Delsarte–Yudin bounds for 60 particles on the sphere S² with the Riesz repulsion 1/r⁴

N = 60 classical particles lie on the unit sphere in ℝ³, and r is the chord between two. The energy E sums 1/r⁴ over all 1770 pairs, and E₀ is its minimum.

Bounds are rounded outwards (lower ones down, upper ones up). Gaps come from the printed bounds, and shares of the gap are rounded so that they add up.

With t = x·y = 1 − r²/2, a pair has f(t) = 1/(2 − 2t)². The zonal polynomials of S² are P₁ = t, P₂ = (3t² − 1)/2, P₃ = (5t³ − 3t)/2, P₄ = (35t⁴ − 30t² + 3)/8, P₅ = (63t⁵ − 70t³ + 15t)/8, P₆ = (231t⁶ − 315t⁴ + 105t² − 5)/16, … By the addition theorem, each structure factor S_k = 1 + (1/30) Σ_pairs P_k(t) is a sum of squares. For h = Σ c_k P_k,
E = 1800 c₀ − 30 h(1) + Σ_pairs (f − h) + 30 Σ_(k≥1) c_k S_k,
so E₀ ≥ 1800 c₀ − 30 h(1) if h ≤ f and c₁, c₂, … ≥ 0.

Where should h touch f? The uniform moments are ⟨t^j⟩ = 0, 1/3, 0, 1/5, 0, 1/7, 0, 1/9, 0, … If S₁ to S_m vanished, a particle's 59 partners would have Σ t^j = 60⟨t^j⟩ − 1 = −1, 19, −1, 11, −1, 53/7, −1, 17/3, −1, … up to j = m. Rule m, the Gauss or Radau quadrature for these sums, puts w partners at each root t of a polynomial. As f's derivatives are nonnegative, its Hermite interpolant there is an h ≤ f. Each has c_k ≥ 0, and proves E₀ ≥ 30 Σ w f. The last column is the rule's own 1 + Σ w P_(m+1)(t), which no real configuration can make negative. The table skips some m, and its entries are calculated from the unrounded t and w.
m | polynomial | t (w) | f(t) | lower bound | S_(m+1)
1 | 59t + 1 | −0.017 (59) | 0.2417 | 427 | −28
2 | (t + 1)(29t − 9) | −1 (14.74), 9/29 (44.26) | 0.06250, 0.5256 | 725 | −31
3 | 28t² + t − 9 | −0.585 (29.45), 0.549 (29.55) | 0.09950, 1.231 | 1179 | −21
4 | (t + 1)(45t² − 16t − 9) | −1 (6.54), −0.303 (30.17), 0.659 (22.3) | 0.06250, 0.1471, 2.150 | 1583 | −22
5 | 85t³ + 5t² − 49t − 1 | −0.779 (16.32), −0.020 (26.14), 0.741 (16.54) | 0.07897, 0.2401, 3.721 | 2073 | −17
7 | 77t⁴ + 7t³ − 63t² − 3t + 6 | −0.865 (10.18), −0.356 (19.09), 0.308 (19.14), 0.822 (10.59) | 0.07191, 0.1359, 0.5219, 7.881 | 2904 | −14
10 | (t + 1)(231t⁵ − 63t⁴ − 210t³ + 42t² + 35t − 3) | −1 (1.6), −0.811 (9.21), −0.415 (14), 0.081 (15.09), 0.547 (12.29), 0.870 (6.81) | 0.06250, 0.07624, 0.1249, 0.2961, 1.220, 14.80 | 3683 | −9.9
12 | (t + 1)(1287t⁶ − 132t⁵ − 1485t⁴ + 120t³ + 405t² − 20t − 15) | −1 (1.12), −0.866 (6.59), −0.575 (10.56), −0.184 (12.56), 0.237 (12.28), 0.612 (9.9), 0.880 (5.97) | 0.06250, 0.07180, 0.1007, 0.1784, 0.4289, 1.657, 17.22 | 3852.8 | −3.4
13 | degree 7 | −0.960 (3.07), −0.792 (6.94), −0.506 (10.07), −0.137 (11.79), 0.260 (11.65), 0.618 (9.58), 0.880 (5.9) | 0.06507, 0.07783, 0.1103, 0.1935, 0.4559, 1.717, 17.43 | 3864.4 | 5.0
At m = 14, the rule has a root outside (−1, 1). Rule 13 has S₁₅ = 13, S₁₆ = −4.5, S₁₇ = −3.6, S₁₈ = 1.9, S₁₉ = −1.1.

For an explicit h of degree 5, round the nodes to −0.8, −0.8, 0, 0, 0.7, 0.7 (doubled where h is tangent). Calculated unrounded and shown to 4 decimals, f's divided differences are
order 0: 0.0772, 0.0772, 0.25, 0.25, 2.7778, 2.7778
order 1: 0.0857, 0.216, 0.5, 3.6111, 18.5185
order 2: 0.1629, 0.3549, 4.4444, 21.2963
order 3: 0.2401, 2.7263, 24.0741
order 4: 1.6575, 14.2318
order 5: 8.3829
h = 0.0772 + 0.0857(t + 0.8) + 0.1629(t + 0.8)² + 0.2401(t + 0.8)²t + 1.6575(t + 0.8)²t² + 8.3829(t + 0.8)²t²(t − 0.7)
= 0.25 + 0.5t − 2.1477t² − 1.1317t³ + 9.2021t⁴ + 8.3829t⁵
= 1.3745 + 3.4136 P₁ + 3.8265 P₂ + 3.273 P₃ + 2.1033 P₄ + 1.0645 P₅.
Here f − h = (t + 0.8)²t²(t − 0.7)² f⁽⁶⁾(ξ)/720 ≥ 0, h(1) = 15.06 and E₀ ≥ 2022.

Rule 13 violates S₁₆ ≥ 0. Linear programs go further, with h ≤ f proved in interval arithmetic.
degree | k > 13 held at S_k ≈ 0 | nearest shells t (w) with w ≥ 0.01, uncertified | lower bound | next S_k ≤ −0.002 (k ≤ 36) | seconds
16 | 16 | 0.262 (11.55), 0.619 (9.55), 0.88 (5.9) | 3865.1 | S₁₇ = −8.0 | 0.07
17 | 16, 17 | 0.272 (11.07), 0.621 (9.45), 0.88 (5.89) | 3867.1 | S₁₈ = −7.0 | 0.07
18 | 16, 17, 18 | 0.294 (9.63), 0.623 (9.27), 0.881 (5.87) | 3869.5 | S₁₉ = −7.3 | 0.08
19 | 16, 17, 18, 19 | 0.354 (5.83), 0.628 (8.93), 0.881 (5.84) | 3872.5 | S₂₀ = −6.3 | 0.09
36 | 16, 17, 18, 19, 20, 21, 22, 23, 27, 31, 32, 33, 34, 35, 36 | 0.558 (5.28), 0.661 (5.07), 0.882 (5.76) | 3880.4 | – | 0.2

The best of 1000 numerical descents has, numerically, the point group D3, 10 kinds of site and the Delaunay coordinations 5 (×12), 6 (×48), with t from −1 to 0.898. Its verified energy gives 3880.4 ≤ E₀ ≤ 3934.1. Relative to the upper bound, the gap is 89% at degree 1, 82% at 2, 70% at 3, 60% at 4, 47% at 5, 26% at 7, 6.4% at 10, 2.1% at 12, 1.8% at 13, 1.8% at 16, 1.7% at 17, 1.6% at 18, 1.6% at 19 and 1.4% at 36.

Of the remaining gap of 53.7, Σ (f − h) supplies 48.3% (all shares are uncertified, and from unrounded values). Here the trial's pairs are assigned to the relaxed optimum's nearest shell in t, for the first 7 of 15:
r | partners, relaxed | partners, trial | share of gap
0.487 | 5.76 | 5.8 | 45.5%
0.824 | 5.07 | 5.5 | 2.5%
0.941 | 5.28 | 5.1 | 0.2%
1.120 | 0.11 | 1.5 | under 0.1%
1.210 | 8.42 | 7.5 | under 0.1%
1.333 | 4.26 | 3.8 | under 0.1%
1.481 | 1.93 | 2.7 | under 0.1%
The S_k supply 51.7%, with 19.8% from those that the next table leaves out. Forbidding P_k at degree 36 adds the last column to the relative gap. A 0 means zero within the solvers' tolerance.
k | c_k | relaxed S_k | trial S_k | share of gap | loss
1 | 11.8 | 0 | 0 | 0% | 94%
2 | 16.6 | 0 | 1.6×10⁻⁵ | under 0.1% | 85%
10 | 3.50 | 0 | 0.041 | 8.0% | 8.0%
11 | 1.84 | 0 | 0.0077 | 0.8% | 4.2%
12 | 0.774 | 0 | 0.20 | 8.8% | 1.3%
13 | 0.205 | 0 | 0.80 | 9.1% | 0.18%
14 | 0 | 9.2 | 8.5 | 0% | 0
15 | 0 | 3.0 | 0.99 | 0% | 0
16 | 0.0872 | 0 | 1.1 | 5.2% | 0.20%

No slack term can exceed the gap, so a ground state has every r ≥ 0.3 (by interval bounds on the last f − h; the trial's least is 0.451) and S₁ ≤ 53.7/(30c₁) ≤ 0.16, or |Σx| ≤ 3.1.